He⁺ in a hard sphere with a field gradient

In atomic units and without spin, H = ½p² − 2/r − 0.3(2z² − x² − y²) in the continuum ball r < 3, with ψ = 0 at its wall. Enclose E, the lowest level with L_z = 2 and even parity in z. Levels are counted within that sector.

Bounds are rounded outwards (lower ones and floors down, upper ones up). Gaps come from the printed numbers.

Split off U = −0.3(2z² − x² − y²), which is at least −5.4 in the ball. The rest separates, and local energies bound its first levels:
level | orbital | at least | with U = −5.4
1 | 3d | 0.721 | −4.679
2 | 5g | 2.750 | −2.650
3 | 4d | 3.208 | −2.192
4 | 7i | 5.237 | −0.163
5 | 6g | 6.440 | 1.040
6 | 5d | 6.865 | 1.465
7 | 9l | 8.225 | 2.825

Try f = r²(3 − r)Y(2, 2), where Y(ℓ, m) are normalized spherical harmonics with Condon–Shortley signs.
  (2z² − x² − y²)Y(2, 2) = r²[−(4/7)Y(2, 2) + (2√3/7)Y(4, 2)], and ⟨r²⟩ = 252/55.
With ⟨½p²⟩ = 2 and ⟨1/r⟩ = 1/2, E ≤ 2 − 1 + 216/275 ≤ 1.786, and the variance is 3.129. Temple's bound E ≥ ⟨H⟩ − variance/(ρ − ⟨H⟩) needs a floor ρ under level 2 but above ⟨H⟩, and −2.650 is too low.

To raise it, replace U by sU − 5.4(1 − s), so that every level rises with s. A floor ρ for one level then stays valid at larger s. There, each negative root of (H − ρ)v = μ(H − ρ)²v in a basis gives a floor ρ + 1/μ for one of the levels below (Lehmann). With 56 polynomials, and each s chosen beforehand from their Ritz values:
s | floor used | new floors, from level 1 | seconds, given the matrices
0.2 | 2.825 for level 7 | −3.484, −1.645, −0.991, 0.795, 2.063, 2.667 | 0.004
0.3 | 2.667 for level 6 | −2.894, −1.154, −0.387, 1.269, 2.570 | 0.004
0.55 | 2.570 for level 5 | −1.442, 0.054, 1.123, 2.439 | 0.004
0.75 | 2.439 for level 4 | −0.313, 1.008, 2.325 | 0.004
1 | 2.325 for level 3 | 1.039, 2.202 | 0.003
With ρ = 2.202 as the floor for level 2, the single function f gives E ≥ 1.7855 − 3.129/0.4165 ≥ −5.8. Four orthogonal functions, each normalized, do better:
function | row of H | row of H² | coefficient
r²(3 − r)Y(2, 2) | 1.7855, 1.2492, −0.7241, 0 | 6.317, 13.534, −4.212, −2.565 | 15
r²(3 − r)(r − 21/10)Y(2, 2) | 1.2492, 4.8285, −0.4492, −0.5552 | 13.534, 48.867, −6.094, −10.479 | −4
r⁴(3 − r)Y(4, 2) | −0.7241, −0.4492, 3.1140, 1.9934 | −4.212, −6.094, 22.485, 50.431 | 4
r⁴(3 − r)(r − 33/14)Y(4, 2) | 0, −0.5552, 1.9934, 8.6454 | −2.565, −10.479, 50.431, 181.123 | −1
That mixture has ⟨H⟩ ≈ 294.6525/258 ≈ 1.1421, ⟨H²⟩ ≈ 399.238/258 ≈ 1.547 and variance 0.243, so 0.91 ≤ E ≤ 1.15.

Lehmann's lower bound is Temple's for the best mixture. Here it and Ritz's upper bound use polynomials in r, x, y and z that vanish at the wall, and Δ ≈ 1.16 is the distance to level 2.
degree | functions | Lehmann from 2.202 | Ritz | gap/Δ | seconds, given the matrices
3 | 1 | −5.8 | 1.8 | 6.6 | 0.003
4 | 2 | 0.72 | 1.34 | 0.53 | 0.002
5 | 4 | 0.99 | 1.17 | 0.16 | 0.002
6 | 6 | 1.028 | 1.088 | 0.052 | 0.004
7 | 9 | 1.038 | 1.059 | 0.018 | 0.004
9 | 16 | 1.0393 | 1.0407 | 0.0012 | 0.005
11 | 25 | 1.039417 | 1.039475 | 5.0e-5 | 0.005
13 | 36 | 1.0394334 | 1.0394405 | 6.1e-6 | 0.006
16 | 56 | 1.039439976 | 1.039439998 | 1.9e-8 | 0.006
The first floor, −2.650, is below E itself.

The best function has ⟨2z² − x² − y²⟩ ≈ 0.539 (f has −2.62), and its largest weights are 0.7870 on Y(2, 2), 0.1965 on Y(4, 2), 0.0159 on Y(6, 2), 5.3e-4 on Y(8, 2) and 9.0e-6 on Y(10, 2) (uncertified).

Scaling the applied field:
factor | steps in s | level 2's floor before | after | lower | upper
0.1 | 1 | 2.210 | 2.616 | 0.78089 | 0.78090
0.3 | 1 | 1.130 | 2.626 | 0.88673 | 0.88675
0.7 | 3 | −1.030 | 2.390 | 1.02886 | 1.02887
1 | 5 | −2.650 | 2.202 | 1.03943 | 1.03944
1.3 | 6 | −4.270 | 2.056 | 0.91544 | 0.91545